Exact dimer ground states of a spin-½ chain with two dimers per cell

Each cell n ∈ ℤ has spins aₙ, bₙ, cₙ and dₙ of length ½ (ħ = 1), in that order. With Tₙ = aₙ + bₙ and Uₙ = cₙ + dₙ,

H = D + λV, D = Σₙ [0.5 Tₙ² + Uₙ²], V = Σₙ [bₙ·Tₙ₊₁ − bₙ·Uₙ].

Singlets on these dimers have energy 0. Bracket the range −λ₋ ≤ λ ≤ λ₊ in which no state is lower.

If C is a spin, or a sum of spins, outside a dimer of total spin T, and has length at most ℓ, then −r T²/2 ≤ C·T ≤ ℓ T²/2, with r = 1 for ℓ = ½ and ℓ + 1 otherwise, the triplet being the worst case. H ≥ 0 as long as each dimer's term in D pays for its terms in λV.

For λ > 0, the terms of V, grouped by dimer, obey bₙ₋₁·Tₙ ≥ −Tₙ²/2 and −bₙ·Uₙ ≥ −(1/2) Uₙ²/2, so λ₊ ≥ 1.

Any state with ⟨λV⟩ < 0 wins once |λ| > ⟨D⟩/|⟨V⟩|. As a product state that repeats every cell, couple b₁ with a₂ to a singlet, so that ⟨b₁·a₂⟩ = −3/4; likewise c₁ with d₁. Per cell this has ⟨D⟩ = 3/4 and ⟨V⟩ = −3/4, so λ₊ ≤ 1. So λ₊ = 1 exactly.

For λ < 0, the terms of −V, grouped by dimer, obey −bₙ₋₁·Tₙ ≥ −(1/2) Tₙ²/2 and bₙ·Uₙ ≥ −Uₙ²/2, so λ₋ ≥ 2.

As a product state that repeats every cell, couple c₁ with d₁ to a singlet, so that ⟨c₁·d₁⟩ = −3/4; point a₁, b₁ up. Per cell this has ⟨D⟩ = 1 and ⟨V⟩ = 1/2, so λ₋ ≤ 2. So λ₋ = 2 exactly.